Quenched free energy of a disordered frustrated Ising chain

Ising spins ± sit on an infinite chain. A step adds a spin, with weight x if it equals the last one, times y if it differs from the one before that. Steps are independently of type A with (x, y) = (6, 6) or B with (x, y) = (3, 3), equally likely. Bound γ = lim ⟨ln Z⟩/N = −βf per step.

Bounds are rounded outwards (lower ones down, upper ones up), as are the least and greatest ratios below. Gaps come from the printed numbers.

The state is the last two spins, equal or not. From the old state (row) to the new (column), the transfer matrices are A = [6 6; 36 1] and B = [3 3; 9 1].

By Jensen, averaging Z itself bounds γ from above: (1/2)A + (1/2)B = [9 9; 45 2]/2 has the characteristic polynomial 4λ² − 22λ − 387 and top eigenvalue (11 + √1669)/4 ≈ 12.9633, so γ ≤ 2.5622. Multiplying each type's matrix by some c > 0 only adds ⟨ln c⟩ to γ, but can improve this annealed bound (Morita). Annealing shifts the types' frequencies to 0.712 and 0.288, and c = (2, 5) counters that. It gives [27 27; 117 7]/2, with eigenvalue (17 + √3259)/2 ≈ 37.0438, and subtracting (1/2) ln 2 + (1/2) ln 5 leaves γ ≤ 2.4609. Such weights on runs of 2, 3 and 4 steps give 2.460663, 2.460624 and 2.4606132. From below, ln Z is convex in the entries' logarithms, so each entry may be replaced by its geometric mean: [4.24264 4.24264; 18 1] has eigenvalue 11.5093, and γ ≥ 2.4431.

End the product of matrices with the column e = (1, 2), which doesn't change γ. A step M after the k steps W multiplies Z by a weighted mean of the ratios of WMe's components to We's, whatever came earlier. So the mean logarithms of the least and greatest ratio bound γ.
k = 0: Ae = (18, 38): 18 to 19; Be = (9, 11): 11/2 to 9. So (1/2) ln 18 + (1/2) ln(11/2) ≤ γ ≤ (1/2) ln 19 + (1/2) ln 9, or 2.297 ≤ γ ≤ 2.571.
k = 1: AAe = (336, 686): 343/19 to 56/3; ABe = (120, 335): 20/3 to 335/38; BAe = (168, 200): 200/11 to 56/3; BBe = (60, 92): 20/3 to 92/11. So (1/4) ln(343/19) + (1/2) ln(20/3) + (1/4) ln(200/11) ≤ γ ≤ (1/2) ln(56/3) + (1/4) ln(335/38) + (1/4) ln(92/11), or 2.396 ≤ γ ≤ 2.539.
k = 2: AAAe = (6132, 12782): 73/4 to 913/49; AABe = (2730, 4655): 95/14 to 65/8; ABAe = (2208, 6248): 92/5 to 18.651; ABBe = (912, 2252): 6.722 to 38/5; BAAe = (3066, 3710): 73/4 to 371/20; BABe = (1365, 1415): 283/40 to 65/8; BBAe = (1104, 1712): 92/5 to 428/23; BBBe = (456, 632): 158/23 to 38/5. The unrounded ratios give 2.417 ≤ γ ≤ 2.493.
k = 3: AAAAe = (113484, 233534): 18.270 to 1351/73; AAABe = (44310, 102935): 7.226 to 8.054; AABAe = (50736, 85736): 18.418 to 1208/65; AABBe = (18984, 35084): 452/65 to 716/95; ABAAe = (40656, 114086): 18.259 to 847/46; ABABe = (16680, 50555): 695/92 to 8.092; ABBAe = (16896, 41456): 18.408 to 352/19; ABBBe = (6528, 17048): 136/19 to 7.571; BAAAe = (56742, 67970): 971/53 to 1351/73; BAABe = (22155, 29225): 7.226 to 835/106; BABAe = (25368, 26120): 18.459 to 1208/65; BABBe = (9492, 10460): 452/65 to 7.393; BBAAe = (20328, 31304): 18.285 to 847/46; BBABe = (8340, 13700): 695/92 to 8.003; BBBAe = (8448, 11648): 1456/79 to 352/19; BBBBe = (3264, 4736): 136/19 to 592/79. The unrounded ratios give 2.443 ≤ γ ≤ 2.483.

Gaps are relative to the plain annealed bound's excess over the last row's midpoint, 0.102.
k | sequences | γ ≥ | γ ≤ | gap | time
3 | 16 | 2.443 | 2.483 | 39% | <0.01 s
4 | 32 | 2.448 | 2.470 | 22% | <0.01 s
5 | 64 | 2.455 | 2.467 | 12% | <0.01 s
6 | 128 | 2.4573 | 2.4631 | 5.7% | <0.01 s
7 | 256 | 2.4593 | 2.4624 | 3.0% | <0.01 s
8 | 512 | 2.4597 | 2.4613 | 1.6% | <0.01 s
10 | 2,048 | 2.46036 | 2.46080 | 0.43% | <0.01 s
12 | 8,192 | 2.46054 | 2.46067 | 0.13% | 0.03 s
14 | 32,768 | 2.460590 | 2.460624 | 0.033% | 0.2 s
16 | 131,072 | 2.4606037 | 2.4606129 | 0.0090% | 0.5 s
18 | 524,288 | 2.4606074 | 2.4606100 | 0.0025% | 3 s

The periodic chain AB = [72 24; 117 109] grows at 2.4939 per step, above γ. Long pure stretches, with eigenvalues (7 + √889)/2 and 2 + 2√7, give 2.4497, below γ.